Onsager's bound for 10 ions in a quartic trap

10 classical point ions move in three dimensions, each of charge q = 1. A pair at distance r has the energy qq′/r, and the trap gives each particle ρ⁴/4 + 4ρ²/2, where ρ is its distance from the centre. Enclose the lowest energy E₀.

Bounds are rounded outwards (lower ones down, upper ones up). Gaps come from the printed bounds.

Onsager's idea is to smear each charge over a ball of radius a. By Newton's theorem that can only lower the repulsions, and it adds the self-energy 3q²/(5a). The result is a charged fluid, whose energy is convex in its density, so it can't lie below the fluid's equilibrium.

Averaging over the ball takes ρ² to ρ² + (3/5)a² and ρ⁴ to ρ⁴ + 2a²ρ² + (3/7)a⁴. With a = 0.58 (the best in a scan by steps of 0.01), a ball in the well W = ρ⁴/4 + 3.6636ρ²/2 thus has the true trap energy plus 0.38186. In equilibrium Gauss's law puts the charge y = ρ²W′ = ρ⁵ + 3.6636ρ³ within ρ, so the fluid runs from ρ = 0 to R = 1.24289, where y = 10. Its energy ∫ (y/ρ + W) dy is the rise of 0.694444ρ⁹ + 5.88793ρ⁷ + 12.0798ρ⁵ between them, which is 67.720 with the unrounded edges and coefficients. Correcting 10 trap energies, and removing 10 self-energies of 1.0345, gives E₀ ≥ 53.556. These other radii do worse:
a | coefficient of ρ²/2 | outer edge | self-energy | lower bound
0.28 | 3.9216 | 1.226 | 2.1429 | 46.60
0.38 | 3.8556 | 1.23 | 1.5789 | 51.16
0.48 | 3.7696 | 1.236 | 1.25 | 53.07
0.68 | 3.5376 | 1.251 | 0.8824 | 53.13
0.78 | 3.3916 | 1.261 | 0.7692 | 52.08
0.98 | 3.0396 | 1.287 | 0.6122 | 48.67
In every row, the inner edge is 0.

The best of 300 numerical descents gives 53.556 ≤ E₀ ≤ 54.166. Its particles lie at these ρ:
fluid | crystal | 2a | median distance to the nearest particle
0.00–1.24 | 10 at 0.88–0.89 | 1.16 | 0.95

Overlapping balls account for 6.9% of the gap (uncertified, from unrounded values): 24 pairs within 1.16, the closest at 0.95. The rest is the smeared crystal's energy above the fluid's. Relative to the correlation energy, 15.17, by which the crystal undercuts the 69.334 of a fluid in the true trap, the gap is 4.0%.